Slowest relaxation of a stirred mixture of 5 species

N particles react by
2A ⇌ A + C, k = 1 forward, 2 back
2A ⇌ 2B, k = 1 forward, 1 back
A + C ⇌ 2C, k = 1 forward, 2 back
A + D ⇌ B + E, k = 1 forward, 1 back
B + D ⇌ B + E, k = 1 forward, 1 back
B + D ⇌ C + D, k = 1 forward, 2 back
2D ⇌ 2E, k = 1 forward, 1 back
D + E ⇌ 2E, k = 1 forward, 1 back
at rates k·nn′/N, or k·n(n − 1)/N for like reactants. Bound the master equation's least nonzero decay rate Δ, over all compositions, as N → ∞.

All bounds are rounded outwards (lower ones down, upper ones up). The percentage width comes from the printed bounds.

Write dp/dt = −Hp/N. Detailed balance holds at A:B:C:D:E = 2:2:1:1:1, so H is similar to a sum of positive terms hᵢⱼ, one for each pair of particles. It conserves n(D) + n(E). Two particles: H = [[4,−2,−2,0], [−2,3,0,−4], [−2,0,2,0], [0,−1,0,4]] on AA,AC,BB,CC; H = [[1,0,−1,0], [0,2,−1,−2], [−1,−1,2,0], [0,−1,0,2]] on AD,BD,BE,CD; H = [[2,0,−2], [0,1,−2], [−2,−1,4]] on DD,DE,EE; and H = 0 on any other pair. So a pair term has norm at most 6.682.

Upper bounds. The fractions obey a′ = −3a² + ac − ad + 2b² + be + 2c², b′ = 2a² + ad − 2b² − bd − be + 2cd, c′ = a² − ac + bd − 2c² − 2cd, d′ = −ad − bd + 2be − 2d² − de + 3e², e′ = ad + bd − 2be + 2d² + de − 3e². Near an equilibrium, linear observables are eigenfunctions up to an error of order 1/√N, so each nonzero eigenvalue x of the linearized dynamics is at least Δ. Among the species present, its matrix is minus the Jacobian. For absent species it is instead minus the rate matrix of one such particle in that background, which counts as lost when a reaction leaves two of them. A search for equilibria with low x gave these examples. By composition A:B:C:D:E,
0:0:0:1:1 has [[1,−1,0,0,0], [−1,2,−2,0,0], [0,−1,2,0,0], [0,0,0,5,−5], [0,0,0,−5,5]]/2, x²(x − 5)(4x² − 10x + 5) = 0, so Δ ≤ (5 − √5)/4 ≤ 0.6910.
2:2:1:0:0 has [[11,−8,−6,0,0], [−8,8,0,0,0], [−3,0,6,0,0], [0,0,0,4,−4], [0,0,0,−4,4]]/5, x²(5x − 8)(5x² − 25x + 24) = 0, so Δ ≤ (25 − √145)/10 ≤ 1.296.
2:2:1:6:6 has [[17,−14,−6,2,−2], [−14,20,−12,−2,2], [−3,−6,18,0,0], [6,−6,0,34,−34], [−6,6,0,−34,34]]/17, x²(4913x³ − 35547x² + 75004x − 47880) = 0, so Δ ≤ 1.258.
2:2:1:1:1 has [[12,−9,−6,2,−2], [−9,10,−2,−2,2], [−3,−1,8,0,0], [1,−1,0,9,−9], [−1,1,0,−9,9]]/7, x²(49x³ − 336x² + 727x − 490) = 0, so Δ ≤ 1.355.
2:2:1:2:2 has [[13,−10,−6,2,−2], [−10,12,−4,−2,2], [−3,−2,10,0,0], [2,−2,0,14,−14], [−2,2,0,−14,14]]/9, x²(729x³ − 5103x² + 11196x − 7640) = 0, so Δ ≤ 1.374.

Lower bounds. H² sums products of pair terms that coincide (≥ 0), share one particle (T) or are disjoint (R ≥ 0). If T + tR ≥ κH for n particles and some fixed t, averaging over the n-subsets of N particles gives T + tR(n − 3)/(N − 3) ≥ κH(N − 2)/(n − 2). For large N the left side is at most H², so Δ ≥ κ/(n − 2). For n = 3, κ is the least generalized eigenvalue away from the zero mode. On the classes of connected states on which H acts:
AAA,AAC,ABB,ACC,BBC,CCC: H = [[12,−4,−2,0,0,0], [−6,10,0,−8,−2,0], [−6,0,2,0,0,0], [0,−4,0,10,0,−12], [0,−2,0,0,2,0], [0,0,0,−2,0,12]], T = [[108,−60,−16,24,8,0], [−90,102,8,−104,−12,72], [−48,16,8,0,0,0], [18,−52,0,102,4,−180], [12,−12,0,8,0,0], [0,6,0,−30,0,108]], 2κ⁵ − 53κ⁴ + 425κ³ − 844κ² − 1472κ + 2304 = 0, κ = −1.668
AAB,ABC,BBB,BCC: H = [[4,−2,−6,0], [−2,3,0,−4], [−2,0,6,0], [0,−1,0,4]], T = [[8,0,−24,0], [0,0,0,0], [−8,0,24,0], [0,0,0,0]], κ²(κ − 4) = 0, κ = 0
the 12 states connected to AAD: κ²(134κ⁹ − 1966κ⁸ + 8150κ⁷ + 3458κ⁶ − 79915κ⁵ + 75283κ⁴ + 187639κ³ − 189088κ² − 103831κ + 20036) = 0, κ = −2.363
ADD,ADE,AEE,BDD,BDE,BEE,CDD,CDE,CEE: H = [[4,0,−2,0,−1,0,0,0,0], [0,2,−2,0,0,−2,0,0,0], [−2,−1,4,0,0,0,0,0,0], [0,0,0,6,−1,−2,−4,0,0], [−2,0,0,−2,5,−4,0,−2,0], [0,−1,0,−2,−2,8,0,0,0], [0,0,0,−2,0,0,6,0,−2], [0,0,0,0,−1,0,0,3,−2], [0,0,0,0,0,0,−2,−1,4]], T = [[10,0,−4,0,−6,4,0,2,0], [0,3,−2,4,3,−14,0,0,0], [−4,−1,0,0,2,2,0,0,0], [0,2,0,28,−5,−12,−32,2,8], [−12,3,4,−10,23,−30,4,−8,4], [4,−7,2,−12,−15,44,8,2,0], [0,0,0,−16,1,4,28,0,−8], [2,0,0,2,−4,2,0,4,−4], [0,0,0,4,1,0,−8,−2,0]], 145κ⁸ − 2177κ⁷ + 9855κ⁶ − 6179κ⁵ − 48474κ⁴ + 73155κ³ + 33155κ² − 74852κ + 15960 = 0, κ = −1.924
DDD,DDE,DEE,EEE: H = [[6,0,−2,0], [0,4,−2,−6], [−6,−2,6,−6], [0,−2,−2,12]], T = [[24,0,−12,12], [0,18,−2,−48], [−36,−2,36,−66], [12,−16,−22,102]], 3κ³ − 48κ² + 225κ − 320 = 0, κ = 2.818
That proves nothing.
For n = 4, t = 1, κ is the least generalized eigenvalue away from the zero mode. On the classes of connected states on which H acts:
the 9 states connected to AAAA: κ = 1.092
AAAB,AABC,ABBB,ABCC,BBBC,BCCC: H = [[12,−4,−6,0,0,0], [−6,10,0,−8,−6,0], [−6,0,6,0,0,0], [0,−4,0,10,0,−12], [0,−2,0,0,6,0], [0,0,0,−2,0,12]], T + R = [[132,−60,−72,24,24,0], [−90,110,24,−104,−60,72], [−72,16,48,0,0,0], [18,−52,0,102,12,−180], [12,−20,0,8,24,0], [0,6,0,−30,0,108]], 2κ⁵ − 69κ⁴ + 849κ³ − 4452κ² + 9136κ − 4608 = 0, κ = 0.7300
the 20 states connected to AAAD: κ = −1.457
the 18 states connected to AADD: κ = −0.4853
the 12 states connected to ADDD: κ = −0.7177
DDDD,DDDE,DDEE,DEEE,EEEE: H = [[12,0,−2,0,0], [0,9,−2,−6,0], [−12,−3,10,−6,−12], [0,−6,−4,15,−12], [0,0,−2,−3,24]], T + R = [[120,0,−32,12,24], [0,90,−12,−96,96], [−192,−18,136,−72,−264], [48,−96,−48,246,−360], [24,24,−44,−90,504]], 19κ⁴ − 1010κ³ + 18792κ² − 145512κ + 399056 = 0, κ = 7.104
That proves nothing.

Lower bounds on Δ as n grows. Knabe's version uses only the n-particle gap ε and the pair term's norm, and the other columns are κ/(n − 2):
n | largest matrix | gap ε of H ≥ | Knabe (ε − 6.682)/(n − 2) | t = 0 | t = 1 | t = 100 | seconds
3 | 12 | 0.532 | none | fails (≈ −2.4) | fails (≈ −2.4) | fails (≈ −2.4) | 0.03
4 | 20 | 1.399 | none | fails (≈ −0.89) | fails (≈ −0.73) | fails (≈ −0.41) | 0.04
5 | 30 | 2.341 | none | fails (≈ −0.45) | fails (≈ −0.21) | 0.376 | 0.07
7 | 63 | 3.909 | none | fails (≈ −0.068) | 0.208 | 0.523 | 0.1
10 | 144 | 5.99 | none | 0.189 | 0.435 | 0.593 | 0.5
15 | 396 | 9.451 | 0.213 | 0.383 | 0.549 | 0.633 | 5

So 0.633 ≤ Δ ≤ 0.6910, a width of 8.4% of the upper bound. A worst state (uncertified) at n = 15, t = 100 has mean composition 3:1:3:46:47%, against 0:0:0:50:50% for the best equilibrium above.